Weighted clusters for the spin-1/2 J–Q model on the triakis triangular lattice, J = (1, 1), Q = 0.5

Spins 1/2 sit on the infinite triakis triangular lattice (the dual of the tiling 3.12²). Its 2D cell has three sites (A, B1, B2), and A(1,0) is A shifted by (1,0) cells. Each cell's nine bonds form two symmetry classes:
class 1, J₁ = 1: A–A(1,0), A–A(0,1), A–A(1,−1) (making a connected net)
class 2, J₂ = 1: A–B1, A–B1(1,0), A–B1(0,1), A–B2, A–B2(−1,0), A–B2(0,−1) (making a connected net)
H = Σ J Sᵢ·Sⱼ − Q Σ R counts each bond once, with Q = 0.5 and ħ = 1. Each cell has a term R on the rings A–A(0,1)–A(1,0)–A(1,−1), A–A(0,1)–A(1,1)–A(1,0) and A–A(1,−1)–A(2,−1)–A(1,0). On a ring 1–2–3–4, R = Π₁₂Π₃₄ + Π₁₄Π₂₃, with the singlet projector Πᵢⱼ = 1/4 − Sᵢ·Sⱼ. Bound the ground-state energy per site, e.

Bounds are rounded outwards (lower ones down, upper ones up). Gaps and percentages come from the printed numbers.

Let c₁, c₂ be the means of ⟨S·S⟩ over each class and r that of ⟨R⟩ over the rings. Then e = c₁ + 2c₂ − 0.5 r. One bond has S·S = −3/4, 1/4 at total spin 0, 1, with levels −0.75, 0.25. R lies between 0 and 3/2. Term by term, e ≥ −4 × 0.75 = −3.0000.

Any state bounds e from above. These repeat a unit along the given cell vectors, perhaps with commuting or disjoint gates on top, so that interval arithmetic can evaluate them on the infinite lattice.
optimized unit | repeated by | e ≤
six unentangled spins | (1,0) (1,−2) | −0.4166
one 16-site and two 1-site clusters | (2,−2) (1,2) | −0.5193
one 12-site cluster joined by two 4-site gates | (2,−2) (1,1) | −0.5606

For Anderson's cluster bound, spread one cell's total couplings, 3 for c₁, 6 for c₂ and −1.5 for r, over the matching terms in a cluster, to make an operator W. Averaged over its symmetry copies, ⟨W⟩ = 3e in the ground state, so e ≥ λ/3 for its lowest eigenvalue λ. The weights can be tuned, and other terms added with weights that cancel over equivalent places, since neither changes that average. These are six of 49 clusters tried with tuned weights, each the best trade-off of bound and simplicity in its size range, except V, picked as a weaker contrast:
I, B1 with its three neighbours and three further sites: B1, A, A(−1,0), A(0,−1), A(1,−1), A(−1,1), A(−1,−1)
II, B1 with its three neighbours and five further sites: B1, A, A(−1,0), A(0,−1), A(−1,−1), B2(−1,0), B2(0,−1), A(1,−1), A(−1,1)
III, B1 with its three neighbours and seven further sites: B1, A, A(−1,0), A(0,−1), B2(−1,0), B2(0,−1), A(1,−1), A(−1,1), A(1,0), A(0,1), B2
IV, A with its twelve neighbours: A, A(1,0), A(−1,0), A(0,1), A(0,−1), A(1,−1), A(−1,1), B1, B2, B1(1,0), B1(0,1), B2(−1,0), B2(0,−1)
V, B1 with its three neighbours and nine further sites: B1, A, A(−1,0), A(0,−1), A(1,−1), A(−1,1), A(−1,−1), A(1,0), A(0,1), A(−2,0), A(0,−2), A(−2,1), A(1,−2)
VI, A with its twelve neighbours and two further sites: A, A(−1,0), B1, B2(−1,0), A(0,−1), A(−1,1), A(1,0), A(0,1), A(1,−1), B2, B1(1,0), B1(0,1), B2(0,−1), B1(1,−1), B2(−1,1)

The table has certified lower bounds on e, with the number of free weights in brackets. The gap is from a row's best bound to the best trial state's energy, relative to 0.4981, that state's depth below the infinite-temperature energy −0.0625.
cluster | sites | bonds by class | equal weights | tuned weights | added pair terms | added four-site terms | gap | seconds
I | 7 | 9+3 | −1.0101 | −0.8576 (1) | none free | none free | 60% | <0.1
II | 9 | 9+9 | −0.8876 | −0.7764 (9) | −0.7747 (14) | −0.7397 (107) | 36% | 0.8
III | 11 | 12+12 | −0.8259 | −0.7241 (14) | −0.7211 (24) | not run | 32% | 0.4
IV | 13 | 12+18 | −0.7541 | −0.6889 (2) | none free | −0.6664 (10) | 21% | 0.9
V | 13 | 24+3 | −1.2008 | −0.8460 (6) | −0.8421 (11) | −0.8099 (154) | 50% | 27
VI | 15 | 12+22 | −0.8010 | −0.6877 (9) | −0.6769 (22) | not run | 23% | 9
On IV, tuned weights close 34% of the gap from −0.7541, added pair terms none and added four-site terms 12%. The 11 sites of III beat the 13 of V by 0.0888.

Number the sites of IV from 1 to 13. Each row's terms share its weight evenly.
for | terms | equal weight | mean in a ground state of that W | tuned weight
c₁ | 1–2, 1–3, 1–4, 1–5, 1–6, 1–7 | 1.5 | −0.141 | 3.37
c₁ | 2–4, 2–6, 3–5, 3–7, 4–7, 5–6 | 1.5 | −0.256 | −0.37
c₂ | 1–8, 1–9, 1–10, 1–11, 1–12, 1–13 | 2 | −0.059 | 3.31
c₂ | 2–9, 2–10, 3–8, 3–12, 4–9, 4–11, 5–8, 5–13, 6–10, 6–13, 7–11, 7–12 | 4 | −0.158 | 2.69
r | 1–4–2–6, 3–5–6–1, 3–7–1–5, 3–7–4–1, 5–1–2–6, 7–1–2–4 | −1.5 | 0.612 | −1.5
Equal weights let c₂ be −0.158 on 2–9 but −0.059 on the equivalent 1–8. Tuning gives these two terms the weights 0.22 and 0.55, and both means become −0.148 in a mixture of the tuned W's lowest states. For total Sᶻ = 1/2, 3/2, 5/2, 7/2, 9/2, W's lowest levels are −2.0669, −2.0669, −2.0658, −2.0658, −1.7533, and no other sector goes below the least of them. With these rounded weights, interval Cholesky factorization proves W ≥ −2.0669, so e ≥ −0.6890. The table's −0.6889 comes from a separate certificate, with the weights tuned to seven decimals.

The best lower bound is the table's entry for IV with added four-site terms, whose certificate isn't printed. So −0.6664 ≤ e ≤ −0.5606, which is 0.1440 to 0.2498 below the unentangled state's −0.4166.
uncertified mean | optimum of cluster IV | best trial state | difference × coefficient in e
c₁ | −0.1438 | −0.1086 | 0.0352
c₂ | −0.1436 | −0.1366 | 0.0140
r | 0.4707 | 0.3577 | 0.0565
The last column adds up to 0.1057, which differs from cluster IV's gap of 0.1058 owing to rounding.

Retuning cluster IV, without added terms, at other values of Q gives these bounds, beside its uncertified means:
Q | e ≥ | c₁ | c₂ | r
−0.1 | −0.5117 | 0.03 | −0.27 | 0.06
0.1 | −0.5414 | −0.04 | −0.24 | 0.21
0.3 | −0.5998 | −0.10 | −0.19 | 0.39
0.7 | −0.7932 | −0.17 | −0.12 | 0.55
0.9 | −0.9054 | −0.18 | −0.11 | 0.57
1.3 | −1.1410 | −0.18 | −0.09 | 0.60
Used as a trial state at another Q, the original ground state has energy e + (−r)(Q − 0.5), which can't be below that row's bound. Since e ≤ −0.5606, Q = 1.3 gives r ≤ (−1.1410 + 0.5606)/(−0.8) ≤ 0.726 and Q = −0.1 gives r ≥ (−0.5117 + 0.5606)/0.6 ≥ 0.081.